Order of two Bloch levels at R in a simple cubic lattice with space group P4₂32

A particle in the infinite continuum has H = −∇² + V, with

V = −0.8 C₁ − 0.3 C₂ − 0.6 C₃
C₁ = sin x sin y sin z
C₂ = cos 2x cos y − cos 2x cos z + cyclic
C₃ = cos 2x cos y cos z + cyclic

Lengths are in units of a/2π and energies of (2πħ/a)²/2m, for a cube of side a. Reciprocal vectors G = (h, j, l) have integer entries, and |G|² = h² + j² + l².

At Bloch vector k = (1/2, 1/2, 1/2), sector A is odd under (x, y, z) → (−x + π, z + π, y + π) and (−y + π, x + π, z + π). Sector B is even under (−x + π, −z + π, −y + π) and (−z, x, −y). Bound their lowest levels, E_A and E_B, and Δ = E_B − E_A. “+ cyclic” adds the two images, under x → y → z → x, of all the terms before it in its sum.

Bounds are rounded outwards (lower ones down, upper ones up), and each term in a sum's upper bound is rounded up. Percentages, and bounds on Δ for this V, come from the printed numbers.

Term by term V ≥ −(0.8×1 + 0.3×6 + 0.6×3) = −4.4, and subdividing the cell proves V ≥ v = −1.81.

Sector A has symmetrized waves of kinetic energy 0.75, 2.75, 4.75, …, of which eight are needed.

function | kinetic energy t | mean square
f₁ = cos(x/2) cos(y/2) cos(z/2) − sin(x/2) sin(y/2) sin(z/2) | 0.75 | 1/4
f₂ = cos(3x/2) cos(y/2) cos(z/2) + sin(3x/2) sin(y/2) sin(z/2) + cyclic | 2.75 | 3/4
f₃ = cos(3x/2) cos(3y/2) cos(z/2) − sin(3x/2) sin(3y/2) sin(z/2) + cyclic | 4.75 | 3/4
f₄ = cos(5x/2) cos(y/2) cos(z/2) − sin(5x/2) sin(y/2) sin(z/2) + cyclic | 6.75 | 3/4
f₅ = cos(3x/2) cos(3y/2) cos(3z/2) + sin(3x/2) sin(3y/2) sin(3z/2) | 6.75 | 1/4
f₆ = cos(5x/2) cos(3y/2) cos(z/2) + sin(5x/2) sin(y/2) sin(3z/2) + cyclic | 8.75 | 3/4
f₇ = sin(5x/2) sin(3y/2) sin(z/2) + cos(5x/2) cos(y/2) cos(3z/2) + cyclic | 8.75 | 3/4
f₈ = cos(5x/2) cos(3y/2) cos(3z/2) − sin(5x/2) sin(3y/2) sin(3z/2) + cyclic | 10.75 | 3/4

C₁f₁ = −(1/8) f₁ + (1/8) f₂ − (1/8) f₃ + (1/8) f₅
C₂f₁ = (1/4) f₆ − (1/4) f₇
C₃f₁ = (1/8) f₂ + (1/4) f₃ + (1/8) f₄ + (3/8) f₅ + (1/8) f₆ + (1/8) f₇ + (1/8) f₈
Vf₁ = 0.1 f₁ − 0.175 f₂ − 0.05 f₃ − 0.075 f₄ − 0.325 f₅ − 0.15 f₆ − 0.075 f₈

So f₁ has energy θ = 0.75 + 0.1 = 0.85, and squared couplings (after normalization) w₂ = 0.175²×3 = 0.091875, w₃ = 0.05²×3 = 0.0075, w₄ = 0.075²×3 = 0.016875, w₅ = 0.325² = 0.105625, w₆ = 0.15²×3 = 0.0675 and w₈ = 0.075²×3 = 0.016875. W = V − v is nonnegative with mean 1.91 in f₁, so Cauchy–Schwarz gives W ≥ |Wf₁⟩⟨Wf₁|/⟨f₁, Wf₁⟩ (Aronszajn). This rank-one term lifts the lowest level of −∇² + v from −1.06 to at least E, for any E between that and the next level, 0.94, at which Σ w/(t + v − E) ≤ 1.91²/(E + 1.06) − 1.91. At E = 0.58 the left side is 0.091875/0.36 + 0.0075/2.36 + 0.1225/4.36 + 0.0675/6.36 + 0.016875/8.36 ≤ 0.256 + 0.004 + 0.029 + 0.011 + 0.003 = 0.303 and the right is at least 0.314, so E_A ≥ 0.58. V averages −0.1 in f₂, so f₁ + u f₂ has energy (0.85 − 1.05 u + 7.95 u²)/(1 + 3 u²), and u = 0.095 gives E_A ≤ 0.81.

Sector B starts at t = 0.75, 2.75, 4.75, …, of which eight are needed.

function | t | mean square
g₁ = cos(x/2) cos(y/2) cos(z/2) + sin(x/2) sin(y/2) sin(z/2) | 0.75 | 1/4
g₂ = cos(3x/2) cos(y/2) cos(z/2) − sin(3x/2) sin(y/2) sin(z/2) + cyclic | 2.75 | 3/4
g₃ = cos(3x/2) cos(3y/2) cos(z/2) + sin(3x/2) sin(3y/2) sin(z/2) + cyclic | 4.75 | 3/4
g₄ = cos(5x/2) cos(y/2) cos(z/2) + sin(5x/2) sin(y/2) sin(z/2) + cyclic | 6.75 | 3/4
g₅ = cos(3x/2) cos(3y/2) cos(3z/2) − sin(3x/2) sin(3y/2) sin(3z/2) | 6.75 | 1/4
g₆ = cos(5x/2) cos(3y/2) cos(z/2) − sin(5x/2) sin(y/2) sin(3z/2) + cyclic | 8.75 | 3/4
g₇ = sin(5x/2) sin(3y/2) sin(z/2) − cos(5x/2) cos(y/2) cos(3z/2) + cyclic | 8.75 | 3/4
g₈ = cos(5x/2) cos(3y/2) cos(3z/2) + sin(5x/2) sin(3y/2) sin(3z/2) + cyclic | 10.75 | 3/4

C₁g₁ = (1/8) g₁ − (1/8) g₂ + (1/8) g₃ − (1/8) g₅
C₂g₁ = (1/4) g₆ + (1/4) g₇
C₃g₁ = (1/8) g₂ + (1/4) g₃ + (1/8) g₄ + (3/8) g₅ + (1/8) g₆ − (1/8) g₇ + (1/8) g₈
Vg₁ = −0.1 g₁ + 0.025 g₂ − 0.25 g₃ − 0.075 g₄ − 0.125 g₅ − 0.15 g₆ − 0.075 g₈

Here θ = 0.75 − 0.1 = 0.65, and w₂ = 0.025²×3 = 0.001875, w₃ = 0.25²×3 = 0.1875, w₄ = 0.075²×3 = 0.016875, w₅ = 0.125² = 0.015625, w₆ = 0.15²×3 = 0.0675 and w₈ = 0.075²×3 = 0.016875. Now W has mean 1.71, and E = 0.55 lies between −1.06 and 0.94. The sum is 0.001875/0.39 + 0.1875/2.39 + 0.0325/4.39 + 0.0675/6.39 + 0.016875/8.39 ≤ 0.005 + 0.079 + 0.008 + 0.011 + 0.003 = 0.106, against 1.71²/1.61 − 1.71 ≥ 0.106, so E_B ≥ 0.55. V averages 0 in g₃, so g₁ + u g₃ has energy (0.65 − 1.5 u + 14.25 u²)/(1 + 3 u²), and u = 0.06 gives E_B ≤ 0.61.

So far −0.26 ≤ Δ ≤ 0.03, which leaves the order open. Now let P project on a sector's n functions of least kinetic energy, listed above or not. Ritz's upper bound ignores the rest. Schur's lower bound keeps the couplings to them, but lowers V to −1.81 among them. Aronszajn's lowers W = V + 1.81 ≥ 0 to WP(PWP)⁻¹PW, and also bounds the second level, which Temple's inequality needs.

sector | n | Ritz (upper) | Schur | Aronszajn | Temple | (upper − best lower)/splitting | time
A | 1 | 0.85 | 0.56 | 0.58 | −0.02 | 155% | 3 ms
A | 3 | 0.796 | 0.750 | 0.751 | 0.670 | 26% | 3 ms
A | 7 | 0.7636 | 0.7602 | 0.7603 | 0.7481 | 1.9% | 4 ms
A | 17 | 0.760807 | 0.760776 | 0.760776 | 0.760478 | 0.018% | 4 ms
A | 40 | 0.76077852 | 0.76077848 | 0.76077848 | 0.76077782 | 2.3×10⁻⁵% | 7 ms
B | 1 | 0.650 | 0.546 | 0.552 | −0.388 | 56% | 3 ms
B | 3 | 0.605 | 0.582 | 0.583 | 0.524 | 13% | 3 ms
B | 7 | 0.5883 | 0.5859 | 0.5860 | 0.5759 | 1.3% | 3 ms
B | 17 | 0.586392 | 0.586350 | 0.586351 | 0.585917 | 0.024% | 3 ms
B | 40 | 0.58635383 | 0.58635381 | 0.58635381 | 0.58635349 | 1.1×10⁻⁵% | 7 ms

Hence −0.17442471 ≤ Δ ≤ −0.17442465, and B is lower. Among all the levels at this k (uncertified), E_A is band 8 and E_B is band 4.

First-order perturbation theory gives Δ = −0.2. Second order gives 0.85 − 0.091875/2 − 0.0075/4 − 0.1225/6 − 0.0675/8 − 0.016875/10 ≈ 0.77165 for A, which is provably too high, by about 6.2% of |Δ|. For B it gives 0.65 − 0.001875/2 − 0.1875/4 − 0.0325/6 − 0.0675/8 − 0.016875/10 ≈ 0.58665, which is provably too high, by about 0.17% of |Δ|.

With λV in place of V, the two unrounded second-order sums predict Δ ≈ −0.2 λ + 0.015 λ².

λ | predicted | certified Δ
−1 | 0.215 | [0.206, 0.207]
0.25 | −0.0491 | [−0.0490, −0.0489]
0.5 | −0.0963 | [−0.0950, −0.0949]
1 | −0.185 | [−0.175, −0.174]
2 | −0.340 | [−0.258, −0.257]
4 | −0.560 | [−0.142, −0.141]